A particle in a polyiamond of 39 triangles

·· ·· ·· ▲A ·· ·· ·· ·· ·· ··
·· ·· ▲B ▼C ▲D ▼E ▲F ▼G ▲H ··
▼I ▲J ▼K ▲L ▼M ▲N ▼O ▲P ·· ··
·· ▼Q ▲R ▼S ▲T ▼U ▲V ▼W ▲X ▼Y
▼Z ▲a ▼b ▲c ▼d ▲e ▼f ▲g ▼h ▲i
·· ·· ▲j ▼k ·· ▼l ·· ▼m ·· ··

These equilateral triangles of side 1 are joined along their common edges. Bound the lowest eigenvalue λ₁ of the continuum −∇² with hard walls. Where is the particle?

Bounds are rounded outwards (lower ones down, upper ones up), and the tabulated levels μ are rounded down. Gaps come from the printed bounds.

The area is 39√3/4, so Faber–Krahn gives λ₁ ≥ 1.075. Along the three lattice directions, chord lengths ℓ are at most (5, 5, 5) in U; (5, 5, 4) in N, T, c and d; (5, 4, 4) in D, F, M, O, R, S and b. Each chord costs at least π²/ℓ², |∇ψ|² is 2/3 of the three squared derivatives' sum, and no triangle, listed or not, has a smaller Σ1/ℓ² than the first, so λ₁ ≥ (2π²/3)(1/25 + 1/25 + 1/25) ≥ 0.7895.

Crouzeix–Raviart functions are linear on each triangle and match only at edge midpoints. Their lowest level μ obeys μu = 16u − 4s, where s sums u over the other edges of an edge's two triangles. By Collatz–Wielandt, the largest s/u for any positive u on the 46 inner edges bounds μ from below:

edge | u | s | s/u ≤
AC | 18 | 25 + 39 = 64 | 3.556
BC | 25 | 18 + 35 + 39 = 92 | 3.680
BK | 35 | 25 + 39 + 64 = 128 | 3.658
CD | 39 | 18 + 25 + 36 + 65 = 144 | 3.693
DE | 36 | 39 + 65 + 28 = 132 | 3.667
DM | 65 | 39 + 36 + 80 + 84 = 239 | 3.677
EF | 28 | 36 + 22 + 45 = 103 | 3.679
FG | 22 | 28 + 45 + 6 = 79 | 3.591
FO | 45 | 28 + 22 + 72 + 43 = 165 | 3.667
GH | 6 | 22 | 3.667
IJ | 18 | 39 + 27 = 66 | 3.667
JK | 39 | 35 + 18 + 27 + 64 = 144 | 3.693
JQ | 27 | 18 + 39 + 41 = 98 | 3.630
KL | 64 | 35 + 39 + 80 + 83 = 237 | 3.704
LM | 80 | 65 + 64 + 83 + 84 = 296 | 3.700
LS | 83 | 64 + 80 + 72 + 91 = 307 | 3.699
MN | 84 | 65 + 80 + 72 + 93 = 310 | 3.691
NO | 72 | 45 + 84 + 93 + 43 = 265 | 3.681
NU | 93 | 84 + 72 + 97 + 89 = 342 | 3.678
OP | 43 | 45 + 72 + 42 = 159 | 3.698
PW | 42 | 43 + 67 + 44 = 154 | 3.667
QR | 41 | 27 + 72 + 51 = 150 | 3.659
RS | 72 | 83 + 41 + 51 + 91 = 266 | 3.695
Rb | 51 | 41 + 72 + 29 + 47 = 189 | 3.706
ST | 91 | 83 + 72 + 97 + 85 = 337 | 3.704
TU | 97 | 93 + 91 + 85 + 89 = 358 | 3.691
Td | 85 | 91 + 97 + 62 + 65 = 315 | 3.706
UV | 89 | 93 + 97 + 67 + 72 = 329 | 3.697
VW | 67 | 42 + 89 + 72 + 44 = 247 | 3.687
Vf | 72 | 89 + 67 + 60 + 51 = 267 | 3.709
WX | 44 | 42 + 67 + 21 + 32 = 162 | 3.682
XY | 21 | 44 + 32 = 76 | 3.620
Xh | 32 | 44 + 21 + 34 + 18 = 117 | 3.657
Za | 8 | 29 | 3.625
ab | 29 | 51 + 8 + 47 = 106 | 3.656
bc | 47 | 51 + 29 + 62 + 32 = 174 | 3.703
cd | 62 | 85 + 47 + 32 + 65 = 229 | 3.694
ck | 32 | 47 + 62 + 9 = 118 | 3.688
de | 65 | 85 + 62 + 60 + 34 = 241 | 3.708
ef | 60 | 72 + 65 + 34 + 51 = 222 | 3.700
el | 34 | 65 + 60 = 125 | 3.677
fg | 51 | 72 + 60 + 34 + 23 = 189 | 3.706
gh | 34 | 32 + 51 + 23 + 18 = 124 | 3.648
gm | 23 | 51 + 34 = 85 | 3.696
hi | 18 | 32 + 34 = 66 | 3.667
jk | 9 | 32 | 3.556

So μ ≥ 16 − 4×89/24 = 7/6, from Vf. Liu's bound 1/λ₁ ≤ 1/μ + (0.1893h)² allows for what such functions miss on triangles of side h. With h = 1 it gives λ₁ ≥ 1.119. From above, take a continuous piecewise linear ψ with these values on the lattice with h = 1/2, where dots lie on the wall:

                 ·
               ·   ·
             ·   2   ·   ·   ·   ·   ·
           ·   5   7   7   5   2   0   ·
 ·   ·   ·   7  11  13  12   8   ·   ·   ·
   ·   2   7  13  16  17  14   8   ·
     ·   5  11  16  19  18  14   7   ·   ·   ·
       ·   7  13  17  18  16  12   6   2   ·
 ·   ·   ·   8  12  15  14  12   8   4   ·
   ·   0   3   6   8   9   8   6   4   1   ·
     ·   ·   ·   3   ·   3   ·   2   ·   ·   ·
           ·   1   ·   ·   ·   ·   ·
         ·   ·   ·       ·       ·

With Σψ² = 5516 and Σψψ′ = 14980 over neighbouring pairs, λ₁ ≤ 32(16548 − 14980)/(16548 + 14980) ≤ 1.592. On finer meshes, the same two methods give:

h | edges | μ | lower | upper | gap/upper | time
1/2 | 209 | 1.376 | 1.359 | 1.580 | 14% | 20 ms
1/4 | 886 | 1.4298 | 1.425 | 1.508 | 5.5% | 20 ms
1/8 | 3644 | 1.451 | 1.449 | 1.482 | 2.2% | 70 ms
1/16 | 14776 | 1.4597 | 1.459 | 1.473 | 0.95% | 1.2 s (also bounding λ₂ to λ₅)

Given λ₂ ≥ 3.29 from the last mesh, Lehmann–Goerisch with 4037 quartic functions narrows this to 1.465853 ≤ λ₁ ≤ 1.465907.

From the largest down, the probabilities in the best trial state, and in brackets those of the Crouzeix–Raviart eigenvector at h = 1 (both uncertified), are U 10.8% (9.7%), T 10.2% (9.6%), N 9.2% (7.6%), S 8.7% (7.8%), M 8.1% (6.5%), L 7.9% (6.5%), V 6.5% (6.6%), d 4.8% (5.9%), O 3.6% (3.2%), R 3.4% (3.6%), f 3.4% (4.4%), D 2.9% (2.5%) and the other 27 together 20.5% (26.1%).